The least central charge that holds a charge −1/16 of mass 144 beside an electron, in a P state

In continuous space, with ħ = 1, take particle 1 of mass 1 and charge −1, particle 2 of mass 144 and charge −1/16, and a fixed centre of charge Z:
H = p₁²/2 + p₂²/288 − Z/r₁ − 0.0625Z/r₂ + 0.0625/r₁₂,
with r₁ and r₂ measured from the centre. The sector with L = 1 and odd parity has a level below the 1s energy of particle 1 and the centre exactly when Z exceeds a critical value Z*. Enclose Z*.

Bounds are rounded outwards (lower ones down, upper ones up), with the final value of Z rounded down. Gaps come from the printed numbers, as does the percentage, which is rounded down.

Scaling. In the Bohr units of particle 1 and the centre, with λ = 1/Z, binding means that M(λ) = p₁²/2 + 0.006944p₂²/2 − 1/r₁ − 0.0625/r₂ + 0.0625λ/r₁₂ + ½ has a negative level. M rises with λ, so one trial function bounds λ* = 1/Z* from below. An upper bound needs a proof that M ≥ 0.

Counting levels. With Π the projector on particle 1's 1s state, Cauchy–Schwarz gives 1/r₁₂ ≥ Π/d(r₂), where d(r) = r + 1/r − (1/r + ½)exp(−2r) is the mean of r₁₂ in that state. Outside Π, M is then at least ½ − ⅛ − 0.28125 = 0.09375. So M has no more negative levels than p²/288 + v in the p wave, with v = (1/16)(λ/d − 1/r). At λ = 1.09, v is −0.082, −0.025, −0.0038, 4.1e-4, 5.7e-4 and 3.3e-4 at r = 0.5, 1, 2, 4, 8 and 16. By Sturm's theorem, the nodes of the zero-energy solution in a step potential below v bound the number of levels:
λ | nodes at r | levels, at most
1 | 0.71, 2.7 | 2
1.085 | 0.73, 5.2 | 2
1.09 | 0.74 | 1
1.11 | 0.74 | 1
1.83 | none | 0
The projection alone thus gives λ* ≤ 1.83.

Temple's bound for a coupling. M = M(1.09) has at most one negative direction, so any ψ with ⟨M⟩ < 0 gives M ≥ −|Mψ⟩⟨Mψ|/|⟨M⟩|. Cauchy–Schwarz bounds |Mψ⟩⟨Mψ| by K × 0.0625/r₁₂, with K = ⟨Mψ|16r₁₂|Mψ⟩. Hence λ* ≤ 1.09 + K/|⟨M⟩|, while any ψ gives λ* ≥ 1.09 − ⟨M⟩/⟨0.0625/r₁₂⟩. The two sides are optimized separately and evaluated in interval arithmetic, among
ψ = [w₂P(Ω) + w₁P(Ω − 1)] exp(−r₁ − 2.6r₂) + [w₂P(Ω − 1) + w₁P(Ω − 2)] exp(−0.89r₁ − 5r₂),
where wⱼ = xⱼ + iyⱼ, and each P(n) is any polynomial of degree n in r₁, r₂, r₁₂ (absent for n < 0).
Ω | terms | λ* ≥ | λ* ≤ | gap/(λ* − 1) | seconds
0 | 1 | 1.23 | 5.70 | 13 | 0.01
1 | 6 | 1.34 | 1.76 | 1.2 | 0.03
2 | 19 | 1.350 | 1.364 | 0.040 | 0.09
3 | 44 | 1.3503 | 1.3530 | 0.0077 | 0.2
4 | 85 | 1.3503 | 1.3514 | 0.0031 | 0.6
5 | 146 | 1.35033 | 1.35082 | 0.0014 | 2
6 | 231 | 1.35033 | 1.35059 | 7.4e-4 | 5
7 | 344 | 1.35033 | 1.35048 | 4.3e-4 | 10
At Ω = 3, for example, the upper bound's function has ⟨M⟩ ≈ −0.01277 and K ≈ 0.003358. Gaps are divided by λ* − 1 ≈ 0.350. The best bounds give 0.740477 ≤ Z* ≤ 0.740560.

What mattered at Ω = 5:
restriction | terms | λ* ≥ | λ* ≤ | gap/(λ* − 1)
no r₁₂ in P | 61 | 1.34 | 1.99 | 1.9
only even powers of r₁₂ | 91 | 1.34 | 1.63 | 0.83
P linear in r₁₂ | 102 | 1.350 | 1.361 | 0.031
without exp(−0.89r₁ − 5r₂) | 91 | 1.3502 | 1.3542 | 0.011

What follows. Binding survives a net Coulomb repulsion at long range, down to a central charge at least 25.94% below 1. In the last four rungs the best trial function at its threshold has ⟨r₁₂⟩ = 1.78, 1.78, 1.78 and 1.78 (uncertified), and in the last ⟨1/r₁₂⟩ = 0.785. For Z between Z* and 0.917 the sector has exactly one bound level.